Bounds from concavity in the attractive Hubbard model on the chain at n = 1

Spin-½ electrons move on an infinite one-dimensional lattice. The bonds are j–(j+1). Each site has two bonds.

  H = −Σ_bonds t T_ij + Σ_sites (U/2) q_i²,

with T_ij = Σ_σ (c†_iσ c_jσ + h.c.) and q_i = n_i − 1. Here t = 1 and U = −1. There is n = 1 electron per site, and e is the ground-state energy per site. What do energy bounds at other values of U prove about w = ⟨∂H/∂U⟩ per site, in any ground state at U = −1?

Bounds on e and w are rounded outwards (lower ones down, upper ones up). Gaps come from the printed numbers.

Here w = 0.5⟨q_i²⟩, averaged over equivalent terms. The ground state at U = −1 is a trial state at any other U, so e(U) ≤ e(−1) + (U + 1)w. A lower bound at a larger U therefore limits w from below, and one at a smaller U from above.

Lower bounds come from Anderson's argument. In a symmetry-averaged state equivalent terms have equal means, so one cell of H has the same mean as any cluster operator h with the same total coefficient for each type of term. That mean is at least the lowest level of h over all particle numbers. The coefficients are optimized on the sites 0 1 2 3, and then on 0 1 2 3 4 5 6 7, there with T_ij and S_i·S_j allowed on further pairs (S_i the spin at i), in 6 s a point. Upper bounds are from matrix-product states of bond dimension up to 56. The gap between the two is given relative to the energy that the upper bound gains over uncorrelated sites, filled at random so as to minimize just the on-site terms.

At U = −1, with sites numbered from 1 as listed, the coefficients on four sites round to
  h = −0.5(T_12 + T_34)/2 − 0.5 T_23 − 0.06(q_1² + q_4²)/2 − 0.44(q_2² + q_3²)/2.
With 0, 1, 2, … electrons the lowest levels are about −0.50, −0.92, −1.50, −1.58, −1.681, −1.58, −1.50, −0.92, −0.50. The proved minimum gives e ≥ −1.6809 ≥ −1.681.

At U = −2, the coefficients on four sites round to
  h = −0.5(T_12 + T_34)/2 − 0.5 T_23 − 0.11(q_1² + q_4²)/2 − 0.89(q_2² + q_3²)/2.
The levels are about −1.00, −1.26, −1.83, −1.87, −1.981, −1.87, −1.83, −1.26, −1.00. The proved minimum gives e ≥ −1.9809 ≥ −1.981.

The table's other lower bounds, including all those on 8 sites, come from separate certificates that are not shown. Unless stated otherwise, what follows uses the better lower bound in each row.
U | lower bound, 4 sites | lower bound, 8 sites | upper bound | uncorrelated sites | gap
−4 | −2.681 | −2.592 | – | – | –
−3 | −2.315 | −2.215 | – | – | –
−2 | −1.981 | −1.876 | −1.844 | −1.000 | 3.8%
−1.5 | −1.827 | −1.721 | – | – | –
−1 | −1.681 | −1.574 | −1.539 | −0.500 | 3.4%
−0.75 | −1.612 | −1.504 | – | – | –
−0.5 | −1.544 | −1.436 | −1.401 | −0.250 | 3.0%
−0.25 | −1.478 | −1.371 | – | – | –
0 | −1.415 | −1.307 | – | – | –

The chords from U = −1 are:
  to −4: w ≤ (−1.539 + 2.592)/3 ≤ 0.351
  to −3: w ≤ (−1.539 + 2.215)/2 ≤ 0.338
  to −2: w ≤ (−1.539 + 1.876) ≤ 0.337
  to −1.5: w ≤ (−1.539 + 1.721)/0.5 ≤ 0.364
  to −0.75: w ≥ (−1.504 + 1.539)/0.25 ≥ 0.140
  to −0.5: w ≥ (−1.436 + 1.539)/0.5 ≥ 0.206
  to −0.25: w ≥ (−1.371 + 1.539)/0.75 ≥ 0.224
  to 0: w ≥ (−1.307 + 1.539) ≥ 0.232
So 0.232 ≤ w ≤ 0.337, from U = 0 and −2. The trial state has 0.285 (uncertified). With four sites the range is 0.124 to 0.381. The short chord to −0.75 is not the best, and over so small a step the gap 0.035 amounts to 0.14 in w.

At U = −2 the best chords go to −0.75 and −3: w ≥ (−1.504 + 1.844)/1.25 ≥ 0.272 and w ≤ (−1.844 + 2.215) ≤ 0.371, against 0.325 in the trial state.
At U = −0.5 the best chords go to 0 and −2: w ≥ (−1.307 + 1.401)/0.5 ≥ 0.188 and w ≤ (−1.401 + 1.876)/1.5 ≤ 0.317, against 0.267 in the trial state.
These two ranges overlap, so they do not prove that w changes at all. Concavity also fills in the table: e(−0.875) is at least the average of −1.574 and −1.504, so at least −1.539, and at most −1.539 + 0.125 × (0.337) ≤ −1.496.